Casimir inequalities for a spin-(5/2, ½, ½) Heisenberg strip with three sites, one square and one pendant spin per cell

Each cell n ∈ ℤ has spins aₙ, bₙ and cₙ of lengths 5/2, ½ and ½ (ħ = 1), and

H = Σₙ [aₙ·bₙ + aₙ·cₙ + cₙ·aₙ₊₂ + aₙ·aₙ₊₁].

Bound the ground-state energy per cell, e, in exact rationals by adding angular momenta.

Bounds and percentage ranges are rounded outwards (lower ends down, upper ends up). The gap and percentages come from the printed bounds.

Averaged over n, let x = ⟨aₙ·bₙ⟩, y = ⟨aₙ·cₙ + cₙ·aₙ₊₂⟩/2 and z = ⟨aₙ·aₙ₊₁⟩, so that e = x + 2y + z. A block here is two groups of spins, with one coupling inside each and one between them. The pairs in a group of total length A add up to [A(A + 1) − Σs(s + 1)]/2, and groups of lengths A ≥ B have a scalar product in [−B(A + 1), AB]. A block's lowest level, averaged over its images under the lattice's symmetries, is a linear inequality on the means, and a linear program combines these.

Single bonds give x ≥ −7/4, y ≥ −7/4 and z ≥ −35/4, so e ≥ −7/4 − 7/2 − 35/4 = −14.

Blocks of three spins:
- c₁·(a₁ + a₃) ≥ −½×(5 + 1), so y ≥ −3/2 (the last optimum had −7/4).
- a₂·(a₁ + a₃) ≥ −5/2×(5 + 1), so z ≥ −15/2 (was −35/4).
Then e = x + 2y + z ≥ −7/4 − 3 − 15/2 = −49/4 = −12.25. An optimal point is x = −7/4, y = −3/2, z = −15/2.

Blocks of four spins:
- a₂·(a₁ + b₂ + a₃) ≥ −5/2×(11/2 + 1), so x + 2z ≥ −65/4 (was −67/4).
Then e = (1/2)x + (1/2)(x + 2z) + 2y ≥ −7/8 − 65/8 − 3 = −12. An optimal point is x = −7/4, y = −3/2, z = −29/4.

Blocks of five spins:
- a₂·(a₁ + b₂ + c₂ + a₃) ≥ −5/2×(6 + 1), so x + y + 2z ≥ −35/2 (was −71/4).
Then e = (1/2)x + (1/2)(x + y + 2z) + (3/2)y ≥ −7/8 − 35/4 − 9/4 = −95/8 = −11.875. An optimal point is x = −7/4, y = −3/2, z = −57/8.

Blocks of six spins:
- a₃·(c₁ + a₂ + b₃ + c₃ + a₄) ≥ −5/2×(13/2 + 1), so x + 2y + 2z ≥ −75/4 (was −19).
Then e = (1/2)x + (1/2)(x + 2y + 2z) + y ≥ −7/8 − 75/8 − 3/2 = −47/4 = −11.75. An optimal point is x = −7/4, y = −3/2, z = −7.

All two-group blocks of up to six among nine consecutive spins (ordered a₁, b₁, c₁, a₂, …), with 18 unknowns, stay at −47/4.

From above, take products of blocks in which two groups at full length are coupled to their least total spin. The projection theorem gives the moments, and a bond between blocks has their product. Periods of 1, 2 and 3 cells were searched.
- Single spins, repeated every two cells: point a₁, b₂, c₂ up and b₁, c₁, a₂ down. Then x = −5/4, y = −5/4 and z = −25/4, so e ≤ −10.
- Pairs: nothing lower was found.
- Up to five spins: nothing lower was found.

Numerically, locally translation-invariant density matrices on 8 spins certify e ≥ −11.593 (2 s for the best cluster tried), and a matrix-product state of bond dimension 32 certifies e ≤ −11.209 (2 s). The gap between the rational bounds −47/4 and −10 is 1.75, about 16% of |e| ≈ 11.209. By the numerical bounds, the rational lower bound's own error is 8 to 31% of that gap.

The matrix-product state has x = −1.534, y = −1.415 and z = −6.846 (uncertified). Its excess over −47/4, which includes its own error, is the sum of each inequality's slack times its multiplier:

inequality | slack | multiplier | product
x ≥ −7/4 | 0.216 | 1/2 | 0.108
x + 2y + 2z ≥ −75/4 | 0.694 | 1/2 | 0.347
y ≥ −3/2 | 0.085 | 1 | 0.085

These products, from the rounded means, add up to 0.540.

With coupling J on the z bonds, e = x + 2y + Jz. The inequalities above give:

J | optimal x, y, z | e ≥
0 to 2 | −7/4, −3/2, −7 | −19/4 − 7J
2 to 4 | −5/4, −5/4, −15/2 | −15/4 − (15/2)J